Exact dimer ground states of a spin-½ chain with two dimers per cell

Each cell n ∈ ℤ has spins aₙ, bₙ, cₙ and dₙ of length ½ (ħ = 1), in that order. With Tₙ = aₙ + bₙ and Uₙ = cₙ + dₙ,

H = D + λV, D = Σₙ [0.5 Tₙ² + 0.5 Uₙ²], V = Σₙ [dₙ·Tₙ₊₁ + 2 dₙ·Tₙ − aₙ·Uₙ − aₙ₊₁·Uₙ].

Singlets on these dimers have energy 0. Bracket the range −λ₋ ≤ λ ≤ λ₊ in which no state is lower.

Bounds are rounded outwards (lower ones down, upper ones up), but values after ≈ are rounded to the nearest. Percentages come from the printed bounds.

If C is a spin, or a sum of spins, outside a dimer of total spin T, and has length at most ℓ, then −r T²/2 ≤ C·T ≤ ℓ T²/2, with r = 1 for ℓ = ½ and ℓ + 1 otherwise, the triplet being the worst case. H ≥ 0 as long as each dimer's term in D pays for its terms in λV.

For λ > 0, the terms of V, grouped by dimer, obey (dₙ₋₁ + dₙ)·Tₙ + dₙ·Tₙ ≥ −(2 + 1) Tₙ²/2 and −(aₙ + aₙ₊₁)·Uₙ ≥ −Uₙ²/2, so λ₊ ≥ 1/3. H is also the sum of the translates of

0.375 T₁² + 0.125 T₂² + 0.5 U₁² + λ[d₁·T₂ + 2 d₁·T₁ − a₁·U₁ − a₂·U₁],

which on a₁…b₂ first turns negative at |λ| = 0.9850 for total spin 0, 0.5947 for 1 and 0.6567 for 2 (and no sooner for any other), so λ₊ ≥ 0.594.

Any state with ⟨λV⟩ < 0 wins once |λ| > ⟨D⟩/|⟨V⟩|. Trial states that gained little or nothing are left out. As a product state that repeats every cell, couple b₁ with d₁ to a singlet, so that ⟨b₁·d₁⟩ = −3/4; point a₁, c₁ up. Per cell this has ⟨D⟩ = 3/2 and ⟨V⟩ = −2, so λ₊ ≤ 3/4. The best state of a finite run, with singlets elsewhere, gives λ₊ ≤ 0.7058 on c₁…d₂ (total spin 1), 0.6822 on c₁…b₃ (1), 0.6633 on c₁…d₃ (1) and 0.6557 on a₁…d₃ (1). Matrix-product states of bond dimension χ give λ₊ ≤ 0.7382/1.1416 ≤ 0.6467 (χ = 8) and 0.53671/0.83652 ≤ 0.6416 (χ = 16). The shares printed above for a₁…b₂ are rounded, so its optimized bound below is higher. Sharing each term among its copies in a cluster, equally or optimally, gives these lower bounds on λ₊:

best cluster tried of each length | equal shares | optimized | short of 0.6416 by | time
a₁…b₂ | 0.505 | 0.596 | 7.1% | 0.02 s
a₁…c₂ | 0.505 | 0.596 | 7.1% | 0.04 s
a₁…d₂ | 0.524 | 0.612 | 4.6% | 0.05 s
a₁…a₃ | 0.520 | 0.612 | 4.6% | 0.07 s
a₁…b₃ | 0.527 | 0.621 | 3.2% | 0.2 s
a₁…c₃ | 0.527 | 0.621 | 3.2% | 0.7 s
a₁…d₃ | 0.569 | 0.626 | 2.4% | 4 s

So 0.626 ≤ λ₊ ≤ 0.6416. The lower bound comes from the row a₁…d₃, and the upper from the state with χ = 16, by separate certificates that are not printed.

For λ < 0, the terms of −V, grouped by dimer, obey −(dₙ₋₁ + dₙ)·Tₙ − dₙ·Tₙ ≥ −(1 + 1/2) Tₙ²/2 and (aₙ + aₙ₊₁)·Uₙ ≥ −2 Uₙ²/2, so λ₋ ≥ 1/2. H is also the sum of the translates of

(1/3) T₁² + (1/6) T₂² + 0.5 U₁² + λ[d₁·T₂ + 2 d₁·T₁ − a₁·U₁ − a₂·U₁],

which on a₁…b₂ first turns negative at |λ| = 1.6617 for total spin 0, 0.6799 for 1, 0.7442 for 2 and 4.0000 for 3, so λ₋ ≥ 0.679.

As a product state that repeats every cell, couple a₁ + d₁ (spin 1) with c₁ to total spin ½, pointing up, so that, for example, ⟨a₁·c₁⟩ = −1/2, ⟨aᶻ₁⟩ = 1/3 and ⟨cᶻ₁⟩ = −1/6; point b₁ up. Per cell this has ⟨D⟩ = 7/6 and ⟨V⟩ = 47/36, so λ₋ ≤ 42/47 ≈ 0.8936. Finite runs give λ₋ ≤ 0.8182 on c₁…d₂ (total spin 1), 0.7857 on a₁…d₂ (1), 0.7611 on c₁…d₃ (1) and 0.7509 on a₁…d₃ (1). Matrix-product states give λ₋ ≤ 0.73410/0.99413 ≤ 0.7385 (χ = 8) and 0.50617/0.69168 ≤ 0.7318 (χ = 16). Clusters give these lower bounds on λ₋:

best cluster tried of each length | equal shares | optimized | short of 0.7318 by | time
a₁…b₂ | 0.606 | 0.679 | 7.2% | 0.03 s
d₁…b₃ | 0.517 | 0.680 | 7.1% | 0.03 s
a₁…d₂ | 0.558 | 0.697 | 4.8% | 0.05 s
d₁…d₃ | 0.6019 | 0.697 | 4.8% | 0.09 s
a₁…b₃ | 0.6039 | 0.708 | 3.3% | 0.2 s
a₁…c₃ | 0.6039 | 0.708 | 3.3% | 0.7 s
a₁…d₃ | 0.627 | 0.713 | 2.6% | 4 s

So 0.713 ≤ λ₋ ≤ 0.7318. The lower bound comes from the row a₁…d₃, and the upper from the state with χ = 16, by separate certificates that are not printed.